Excited levels of a Jaffe halo, bounded by tangent power laws

In the continuum in three dimensions, H = −½∇² + V(r) (ħ = 1, unit mass), with V(r) = −2 ln(1 + 1/r). A level (n,ℓ) has n radial nodes and angular momentum ℓ. Bound (0,5), (1,4), (2,2), (0,6), (2,3), (4,0), (1,5), (0,12) and (8,1), with errors relative to each level's binding energy.

Bounds are rounded outwards (lower ones down, upper ones up). Errors and gaps come from the printed numbers.

Here V′ = 2/(r(1 + r)) is positive, and V″ = −2(1 + 2r)/(r²(1 + r)²). If V is a convex function of h(r), each tangent c + a h lies below V and bounds every level from below, by min–max. Concavity gives upper bounds. Any contact radius t is valid. The tables round the best t, and give the tangent's a and c, the level in the potential a h, and the bound that results. Errors are measured from the middle of the node count's intervals, in the last table.

For h = −1/r, rV″ + 2V′ = 2/(r(1 + r)²) is positive, so V is convex in h. Then a = 2t/(1 + t) and c = 2/(1 + t) − 2 ln(1/t + 1). The Coulomb levels give E ≥ c − 0.5a²/N², with N = n + ℓ + 1. This is best where t³V′ = 2t²/(1 + t) equals N².
level | N | t | a | c | level of a h | lower | error
(0,5) | 6 | 18.9 | 1.899497 | −0.002613 | −0.050112 | −0.05273 | 0.43%
(1,4) | 6 | 18.9 | 1.899497 | −0.002613 | −0.050112 | −0.05273 | 1.5%
(2,2) | 5 | 13.4 | 1.861 | −0.00506 | −0.06927 | −0.0744 | 5.4%
(0,6) | 7 | 25 | 1.92308 | −0.001518 | −0.037737 | −0.03926 | 0.29%
(2,3) | 6 | 18.9 | 1.8995 | −0.00261 | −0.05011 | −0.0528 | 3.2%
(4,0) | 5 | 13.4 | 1.861 | −0.00506 | −0.06927 | −0.0744 | 18%
(1,5) | 7 | 25 | 1.92308 | −0.001518 | −0.037737 | −0.03926 | 0.97%
(0,12) | 13 | 85 | 1.976744 | −0.00013627 | −0.01156070 | −0.0116970 | 0.046%
(8,1) | 10 | 51 | 1.9615 | −0.00037 | −0.01924 | −0.0197 | 7.4%

For h = r², rV″ − V′ = −2(2 + 3r)/(r(1 + r)²) is negative, so V is concave in h. Then a = 1/(t²(1 + t)) and c = −2 ln(1/t + 1) − 1/(1 + t). The oscillator gives E ≤ c + M√(0.5a), with M = 4n + 2ℓ + 3. This is best where t³V′ = 2t²/(1 + t) equals 0.25M².
level | M | t | a | c | level of a h | upper | error
(0,5) | 13 | 22 | 0.00008983 | −0.13238 | 0.08712 | −0.0452 | 14%
(1,4) | 15 | 29 | 0.00003964 | −0.10114 | 0.06678 | −0.0343 | 34%
(2,2) | 15 | 29 | 0.00003964 | −0.10114 | 0.06678 | −0.0343 | 51%
(0,6) | 15 | 29 | 0.00003964 | −0.10114 | 0.06678 | −0.0343 | 12%
(2,3) | 17 | 37 | 0.00001922 | −0.07965 | 0.05270 | −0.0269 | 47%
(4,0) | 19 | 46 | 0.000010055 | −0.06429 | 0.04260 | −0.0216 | 66%
(1,5) | 17 | 37 | 0.00001922 | −0.07965 | 0.05270 | −0.0269 | 31%
(0,12) | 27 | 92 | 1.2704×10⁻⁶ | −0.032375 | 0.021519 | −0.01085 | 7.2%
(8,1) | 37 | 172 | 1.9539×10⁻⁷ | −0.01737 | 0.01156 | −0.0058 | 68%

For h = ln r, rV″ + V′ = −2/(1 + r)² is negative, so V is concave in h. Then a = 2/(1 + t) and c = −2 ln(t)/(1 + t) − 2 ln(1/t + 1). By scaling, E ≤ c + a[ε − ½ ln(2a)], where ε is a node-count bound for −∇² + ln r.
level | ε | t | a | c | level of a h | upper | error
(0,5) | 2.6727 | 20 | 0.095238 | −0.38289 | 0.33351 | −0.0493 | 6.1%
(1,4) | 2.7416 | 23 | 0.083333 | −0.34641 | 0.30312 | −0.0432 | 17%
(2,2) | 2.6625 | 19.8 | 0.096154 | −0.38563 | 0.33527 | −0.0503 | 29%
(0,6) | 2.822 | 27 | 0.071429 | −0.30815 | 0.27107 | −0.0370 | 5.5%
(2,3) | 2.8105 | 26 | 0.074074 | −0.31682 | 0.27891 | −0.0379 | 26%
(4,0) | 2.83 | 27 | 0.071429 | −0.30815 | 0.27164 | −0.0365 | 42%
(1,5) | 2.881 | 30 | 0.064516 | −0.28501 | 0.25193 | −0.0330 | 15%
(0,12) | 3.4275 | 88 | 0.0224719 | −0.123213 | 0.111880 | −0.01133 | 3.1%
(8,1) | 3.5024 | 102 | 0.0194175 | −0.10932 | 0.09955 | −0.0097 | 47%

A validated node count gives the true levels. They are shown with the gap between the best bounds above, the uncertified mean radius, and the local power 1 + rV″/V′ there:
level | E between | envelope gap | ⟨r⟩ | power
(0,5) | −0.052504 and −0.052503 | 6.5% | 20.6 | −0.95
(1,4) | −0.051945 and −0.051944 | 18% | 23.4 | −0.96
(2,2) | −0.07057 and −0.07056 | 34% | 19.3 | −0.95
(0,6) | −0.039148 and −0.039147 | 5.8% | 27.3 | −0.96
(2,3) | −0.051160 and −0.051159 | 29% | 25.8 | −0.96
(4,0) | −0.06288 and −0.06287 | 60% | 23.4 | −0.96
(1,5) | −0.038883 and −0.038882 | 16% | 30.6 | −0.97
(0,12) | −0.01169165 and −0.01169164 | 3.1% | 88.8 | −0.99
(8,1) | −0.01835 and −0.01834 | 55% | 80.8 | −0.99

Of the eight steps between these levels in order of energy, the envelopes prove (1,5) < (8,1). Convexity in −1/r itself (Baumgartner–Grosse–Martin) puts (1,4) above (0,5), (2,3) above (1,4) and (1,5) above (0,6), in fact by 0.00056, 0.00079 and 0.00027. Concavity in r² puts (2,2) below (1,4), (1,4) below (0,6) and (2,3) below (1,5), in fact by 0.019, 0.013 and 0.012.